Weighted clusters for the spin-1/2 XXZ model on the dice lattice, Δ = 2

Spins 1/2 sit on the infinite dice lattice (the dual of the tiling 3.6.3.6). Its 2D cell has three sites (A, B1, B2), and B1(1,0) is B1 shifted by (1,0) cells. Each cell's six bonds are equivalent, with J = 1: A–B1, A–B1(1,0), A–B1(0,1), A–B2, A–B2(−1,0), A–B2(0,−1).
H = Σ J (SˣᵢSˣⱼ + SʸᵢSʸⱼ + Δ SᶻᵢSᶻⱼ) counts each bond once, with Δ = 2 and ħ = 1. Bound the ground-state energy per site, e.

Bounds are rounded outwards (lower ones down, upper ones up). Unless stated otherwise, gaps and percentages come from the printed numbers.

Let t be the mean of ⟨SˣSˣ + SʸSʸ⟩ over the bonds and z that of ⟨SᶻSᶻ⟩ over the bonds. Then e = 2t + 4z. One bond splits by its total Sᶻ, with levels −1, 0, 0.5. Term by term, e ≥ −2 × 1 = −2.0000.

Any state bounds e from above. These repeat a unit along the given cell vectors, perhaps with commuting or disjoint gates on top, so that interval arithmetic can evaluate them on the infinite lattice.
optimized unit | repeated by | e ≤
three unentangled spins | (1,0) (0,1) | −1 + 10⁻⁶
three spins with 6 commuting gates exp(−iθSᶻSᶻ), one a bond, in local axes | (1,0) (0,1) | −1.0683
one 15-site cluster | (2,−3) (1,1) | −1.0496
one 12-site cluster joined by three 4-site gates | (2,0) (0,2) | −1.0705

For Anderson's cluster bound, spread one cell's total couplings, 6 for t and 12 for z, over the matching terms in a cluster, to make an operator W. Averaged over its symmetry copies, ⟨W⟩ = 3e in the ground state, so e ≥ λ/3 for its lowest eigenvalue λ. The weights can be tuned, and other terms added with weights that cancel over equivalent places, since neither changes that average. These are six of 49 clusters tried with tuned weights, each the best trade-off of bound and simplicity in its size range, except V, picked as a weaker contrast:
I, A with four of its six neighbours: A, B2(−1,0), B2(0,−1), B1(1,0), B1(0,1)
II, A with its six neighbours: A, B1, B2, B1(1,0), B1(0,1), B2(−1,0), B2(0,−1)
III, A with its six neighbours and two further sites: A, B1, B2(−1,0), B2(0,−1), B2, B1(1,0), B1(0,1), A(−1,0), A(0,−1)
IV, A with its six neighbours and four further sites: A, B1, B2(−1,0), B2(0,−1), B2, B1(1,0), B1(0,1), A(1,−1), A(−1,1), A(−1,0), A(0,−1)
V, a hexagon with six of its 13 neighbours: A, B1, A(−1,0), B1(−1,1), A(−1,1), B1(0,1), B2, B2(0,−1), B2(−2,0), B2(−1,1), B2(−1,−1), B2(−2,1)
VI, A with its six neighbours and six further sites: A, B1, B2, B1(1,0), B1(0,1), B2(−1,0), B2(0,−1), A(1,0), A(−1,0), A(0,1), A(0,−1), A(1,−1), A(−1,1)

The table has certified lower bounds on e, with the number of free weights in brackets. The gap is from a row's best bound to the best trial state's energy, relative to that energy's magnitude, 1.0705.
cluster | sites | bonds | equal weights | tuned weights | added pair terms | added four-site terms | gap | seconds
I | 5 | 4 | −1.1514 | none free | none free | none free | 7.6% | <0.1
II | 7 | 6 | −1.0947 | none free | none free | none free | 2.3% | <0.1
III | 9 | 10 | −1.1351 | −1.0784 (10) | −1.0755 (28) | not run | 0.47% | 0.7
IV | 11 | 14 | −1.1405 | −1.0741 (14) | −1.0717 (44) | not run | 0.11% | 3
V | 12 | 12 | −1.1364 | −1.1233 (2) | −1.1203 (8) | not run | 4.7% | 1
VI | 13 | 18 | −1.1335 | −1.0719 (2) | −1.0716 (4) | not run | 0.10% | 1
On VI, tuned weights close 98% of the gap from −1.1335 and added pair terms 0.48%. The 11 sites of IV beat the 12 of V by 0.0486.

Number the sites of IV from 1 to 11. Each row's terms share its weight evenly.
for | terms | equal weight | mean in a ground state of that W | tuned weight
t | 1–2 | 3/7 | −0.082 | 0.7
t | 1–3, 1–4 | 6/7 | −0.084 | 1.4
t | 1–5 | 3/7 | −0.107 | 0.9
t | 1–6, 1–7 | 6/7 | −0.089 | 1.5
t | 2–10, 2–11 | 6/7 | −0.161 | 0.4
t | 3–9, 4–8 | 6/7 | −0.152 | 0.3
t | 3–10, 4–11 | 6/7 | −0.169 | 0.5
t | 6–8, 7–9 | 6/7 | −0.236 | 0.3
z | 1–2 | 6/7 | −0.204 | 3
z | 1–3, 1–4 | 12/7 | −0.204 | 6.2
z | 1–5 | 6/7 | −0.228 | 0.3
z | 1–6, 1–7 | 12/7 | −0.203 | 2.4
z | 2–10, 2–11 | 12/7 | −0.219 | 0.4
z | 3–9, 4–8 | 12/7 | −0.206 | 1.4
z | 3–10, 4–11 | 12/7 | −0.221 | −0.3
z | 6–8, 7–9 | 12/7 | −0.234 | −1.4
Equal weights let t be −0.236 on 6–8 but −0.082 on the equivalent 1–2. Tuning gives these two terms the weights 0.15 and 0.70, and both means become −0.077 in a mixture of the tuned W's lowest states. For total Sᶻ = 1/2, 3/2, 5/2, 7/2, 9/2, W's lowest levels are −3.2229, −3.2223, −3.2160, −3.1773, −3.1168, and no other sector goes below the least of them. With these rounded weights, interval Cholesky factorization proves W ≥ −3.2229, so e ≥ −1.0743. The table's −1.0741 comes from a separate certificate, with the weights tuned to seven decimals.

That optimum still tells apart operators that the lattice makes equivalent. Added terms equalize the sets (a), (b) and (c) in turn, each the best of up to four tried, using nine of the 30 further free weights.
set | added terms | mean just before its turn | weight
(a) | SˣSˣ + SʸSʸ on 2–6, 2–7 | 0.013 | 0.3
(a) | SˣSˣ + SʸSʸ on 3–4 | 0.009 | −0.823
(a) | SˣSˣ + SʸSʸ on 3–5, 4–5 | 0.014 | 0.345
(a) | SˣSˣ + SʸSʸ on 6–7 | 0.015 | 0.178
(b) | Sᶻ₂Sᶻ₆, Sᶻ₂Sᶻ₇ | 0.233 | 1.5
(b) | Sᶻ₃Sᶻ₄ | 0.232 | −2.251
(b) | Sᶻ₃Sᶻ₅, Sᶻ₄Sᶻ₅ | 0.233 | −0.109
(b) | Sᶻ₆Sᶻ₇ | 0.235 | 0.86
(c) | SˣSˣ + SʸSʸ on 1–8, 1–9 | 0.017 | −0.045
(c) | SˣSˣ + SʸSʸ on 1–10, 1–11 | 0.018 | −0.026
(c) | SˣSˣ + SʸSʸ on 8–11, 9–10 | 0.029 | 0.066
(c) | SˣSˣ + SʸSʸ on 10–11 | 0.029 | 0.005
The 16 earlier weights are now 0.597, 1.715, 0.959, 1.191, 0.118, 0.591, 0.69, 0.139, 2.52, 5.083, −0.114, 4.583, −0.274, 0.871, 0.226, −0.895. With this rounding, W ≥ −3.2174, so e ≥ −1.0725, a gain of 0.0018. With unrounded weights, the three steps bring 55%, 27% and 18% of the gain. The table's −1.0717 comes from a separate certificate, with all 44 free weights tuned to seven decimals.

The best lower bound is the table's entry for VI with added pair terms, whose certificate isn't printed. So −1.0716 ≤ e ≤ −1.0705. Quantum Monte Carlo on 972 sites at temperature 1/40 gives an uncertified −1.0709 ± 0.0001.

Retuning cluster IV, without added terms, at other values of Δ gives these bounds, beside its uncertified means:
Δ | e ≥ | t | z
0.5 | −0.6094 | −0.28 | −0.05
1 | −0.6667 | −0.22 | −0.11
1.5 | −0.8514 | −0.11 | −0.21
2.5 | −1.3085 | −0.06 | −0.24
3 | −1.5484 | −0.05 | −0.24
4 | −2.0361 | −0.04 | −0.25
Used as a trial state at another Δ, the original ground state has energy e + (2z)(Δ − 2), which can't be below that row's bound. Since e ≤ −1.0705, Δ = 2.5 gives z ≥ (−1.3085 + 1.0705)/1 ≥ −0.238 and Δ = 1.5 gives z ≤ (−0.8514 + 1.0705)/(−1) ≤ −0.219.